A one-dimensional mixture of five Bose gases with contact repulsion

Spinless particles fill an infinite line, with ħ = 1, total density 1 and pair potentials λc δ(x − x′). We bound the ground-state energy per particle, E, at λ = 0.05, 0.1, 0.5 and 5.

Species | Density | Mass | c with A | c with B | c with C | c with D | c with E
A (boson) | 0.3 | 1 | 2 | 1 | 2 | 4 | 1
B (boson) | 0.3 | 5 | 1 | 4 | 2 | 3 | 1
C (boson) | 0.2 | 0.5 | 2 | 2 | 2 | 2 | 0
D (boson) | 0.1 | 2 | 4 | 3 | 2 | 3 | 2
E (boson) | 0.1 | 0.5 | 1 | 1 | 0 | 2 | 2

Bounds on E and e(γ) are rounded outwards (lower ones down, upper ones up). Gaps come from the printed numbers.

A Lieb–Liniger gas of density n, inverse mass μ and coupling g has the energy density μn³e(γ)/2, with γ = g/(μn). Here e rises from γ at weak coupling to π²/3, and is enclosed from its integral equation, at the unrounded γ. The lowest state of any symmetry is bosonic, so this is a lower bound for any set of species that share μ and g. Split H into such pieces, where the μ's of those that hold a species add to at most its 1/mass, and the g's of those that hold a pair to at most its λc. The pieces' energies add to a lower bound.

λ | Piece | n | μ | g | γ | e(γ) ≥ | Energy
0.05 | ABCD | 0.9 | 0.1 | 0.05 | 0.556 | 0.3995 | 0.01456
0.05 | ACD | 0.6 | 0.33 | 0.031 | 0.157 | 0.1318 | 0.00470
0.05 | BCD | 0.6 | 0.023 | 0.0187 | 1.36 | 0.8016 | 0.00199
0.05 | BDE | 0.5 | 0.047 | 0.05 | 2.13 | 1.093 | 0.00321
0.05 | AE | 0.4 | 0.57 | 0.0187 | 0.0820 | 0.07248 | 0.00132
0.05 | B | 0.3 | 0.03 | 0.0813 | 9.03 | 2.237 | 0.00091
0.05 | C | 0.2 | 1.547 | 0.0003 | 0.000970 | 0.0009383 | 0.00001
0.05 | E | 0.1 | 1.383 | 0.0313 | 0.226 | 0.1839 | 0.00013
So E ≥ 0.0268. Unused coupling: AA 0.0003, AC 0.019, AD 0.119, AE 0.0313, BC 0.0313, BD 0.0313, CD 0.0003, DD 0.0003, DE 0.05.
0.1 | ABCD | 0.9 | 0.12 | 0.1 | 0.926 | 0.6023 | 0.02634
0.1 | ACD | 0.6 | 0.3 | 0.071 | 0.394 | 0.2993 | 0.00970
0.1 | BCD | 0.6 | 0.021 | 0.0287 | 2.28 | 1.142 | 0.00259
0.1 | BDE | 0.5 | 0.05 | 0.1 | 4.00 | 1.584 | 0.00495
0.1 | AE | 0.4 | 0.57 | 0.0287 | 0.126 | 0.1079 | 0.00197
0.1 | A | 0.3 | 0.01 | 0.0003 | 0.100 | 0.08722 | 0.00001
0.1 | B | 0.3 | 0.009 | 0.1713 | 63.4 | 3.092 | 0.00038
0.1 | C | 0.2 | 1.559 | 0.0003 | 0.000962 | 0.0009310 | 0.00001
0.1 | D | 0.1 | 0.009 | 0.0003 | 0.333 | 0.2588 | 1×10⁻⁶
0.1 | E | 0.1 | 1.38 | 0.0713 | 0.517 | 0.3761 | 0.00026
So E ≥ 0.0462. Unused coupling: AC 0.029, AD 0.229, AE 0.0713, BC 0.0713, BD 0.0713, CD 0.0003, DE 0.1.
0.5 | ABCD | 0.9 | 0.2 | 0.5 | 2.78 | 1.292 | 0.0942
0.5 | ACD | 0.6 | 0.3 | 0.32 | 1.78 | 0.9704 | 0.0314
0.5 | AC | 0.5 | 0.5 | 0.18 | 0.720 | 0.4938 | 0.0154
0.5 | E | 0.1 | 2 | 1 | 5.00 | 1.768 | 0.0018
So E ≥ 0.142. Unused coupling: AD 1.18, AE 0.5, BB 1.5, BC 0.5, BD 1, BE 0.5, CD 0.18, DD 0.68, DE 1.
5 | ABCD | 0.9 | 0.2 | 4.3 | 23.9 | 2.804 | 0.2044
5 | ACD | 0.6 | 0.3 | 2.5 | 13.9 | 2.526 | 0.0818
5 | AC | 0.5 | 0.5 | 2.8 | 11.2 | 2.388 | 0.0746
5 | C | 0.2 | 1 | 0.4 | 2.00 | 1.050 | 0.0042
5 | E | 0.1 | 2 | 10 | 50.0 | 3.042 | 0.0030
So E ≥ 0.368. Unused coupling: AA 0.4, AB 0.7, AC 0.4, AD 13.2, AE 5, BB 15.7, BC 5.7, BD 10.7, BE 5, CD 3.2, DD 8.2, DE 10.

From above, a group of species shares one Lieb–Liniger wavefunction, with μ averaged over its particles and g over its pairs. Groups that overlap are independent, and add the mean field λc n n′ for each two of their species. Separate domains divide the line; n is then the density inside one, and its energy is weighted by its share.

λ | Group | Domain (share) | n | μ | g | γ | e(γ) ≤ | Energy
0.05 | A | 1 (0.62) | 15/31 | 1 | 0.1 | 0.207 | 0.1696 | 0.00596
0.05 | B | 1 (0.62) | 15/31 | 0.2 | 0.2 | 2.07 | 1.074 | 0.00754
0.05 | C | 2 (0.25) | 0.8 | 2 | 0.1 | 0.0625 | 0.05613 | 0.00718
0.05 | E | 2 (0.25) | 0.4 | 2 | 0.1 | 0.125 | 0.1073 | 0.00172
0.05 | D | 3 (0.13) | 10/13 | 0.5 | 0.15 | 0.390 | 0.2965 | 0.00439
Mean field adds 0.00726, so E ≤ 0.0341.
0.1 | A | 1 (0.62) | 15/31 | 1 | 0.2 | 0.413 | 0.3116 | 0.01094
0.1 | B | 1 (0.62) | 15/31 | 0.2 | 0.4 | 4.13 | 1.612 | 0.01132
0.1 | C | 2 (0.25) | 0.8 | 2 | 0.2 | 0.125 | 0.1073 | 0.01373
0.1 | E | 2 (0.25) | 0.4 | 2 | 0.2 | 0.250 | 0.2010 | 0.00322
0.1 | D | 3 (0.13) | 10/13 | 0.5 | 0.3 | 0.780 | 0.5265 | 0.00779
Mean field adds 0.01452, so E ≤ 0.0616.
0.5 | A | 1 (0.6) | 0.5 | 1 | 1 | 2.00 | 1.051 | 0.0394
0.5 | B | 1 (0.6) | 0.5 | 0.2 | 2 | 20.0 | 2.725 | 0.0204
0.5 | C | 2 (0.27) | 20/27 | 2 | 1 | 0.675 | 0.4688 | 0.0514
0.5 | E | 2 (0.27) | 10/27 | 2 | 1 | 1.35 | 0.7996 | 0.0110
0.5 | D | 3 (0.13) | 10/13 | 0.5 | 1.5 | 3.90 | 1.564 | 0.0231
Mean field adds 0.0750, so E ≤ 0.221.
5 | A | 1 (0.36) | 5/6 | 1 | 10 | 12.0 | 2.435 | 0.2536
5 | B | 2 (0.24) | 1.25 | 0.2 | 20 | 80.0 | 3.132 | 0.1468
5 | C | 3 (0.3) | 2/3 | 2 | 10 | 7.50 | 2.097 | 0.1864
5 | E | 3 (0.3) | 1/3 | 2 | 10 | 15.0 | 2.572 | 0.0286
5 | D | 4 (0.1) | 1 | 0.5 | 15 | 30.0 | 2.894 | 0.0724
So E ≤ 0.688.

Method | λ = 0.05 | λ = 0.1 | λ = 0.5 | λ = 5
E ≥, pieces of one species (0.04 s per λ) | 0.0096 | 0.0157 | 0.039 | 0.074
E ≥, pieces of up to two species (0.2 s) | 0.0187 | 0.0310 | 0.086 | 0.219
E ≥, pieces of up to three species (0.3 s) | 0.0247 | 0.0413 | 0.124 | 0.331
E ≥, pieces of up to four species (0.4 s) | 0.0268 | 0.0462 | 0.142 | 0.368
E ≥, pieces of up to five species (0.3 s) | 0.0268 | 0.0462 | 0.142 | 0.368
E ≤, all independent | 0.0427 | 0.0818 | 0.370 | 3.375
E ≤, one group | 0.0435 | 0.0821 | 0.320 | 1.162
E ≤, all apart | 0.0510 | 0.0921 | 0.309 | 0.956
E ≤, best grouping | 0.0341 | 0.0616 | 0.221 | 0.688
best gap/upper bound | 21% | 25% | 36% | 47%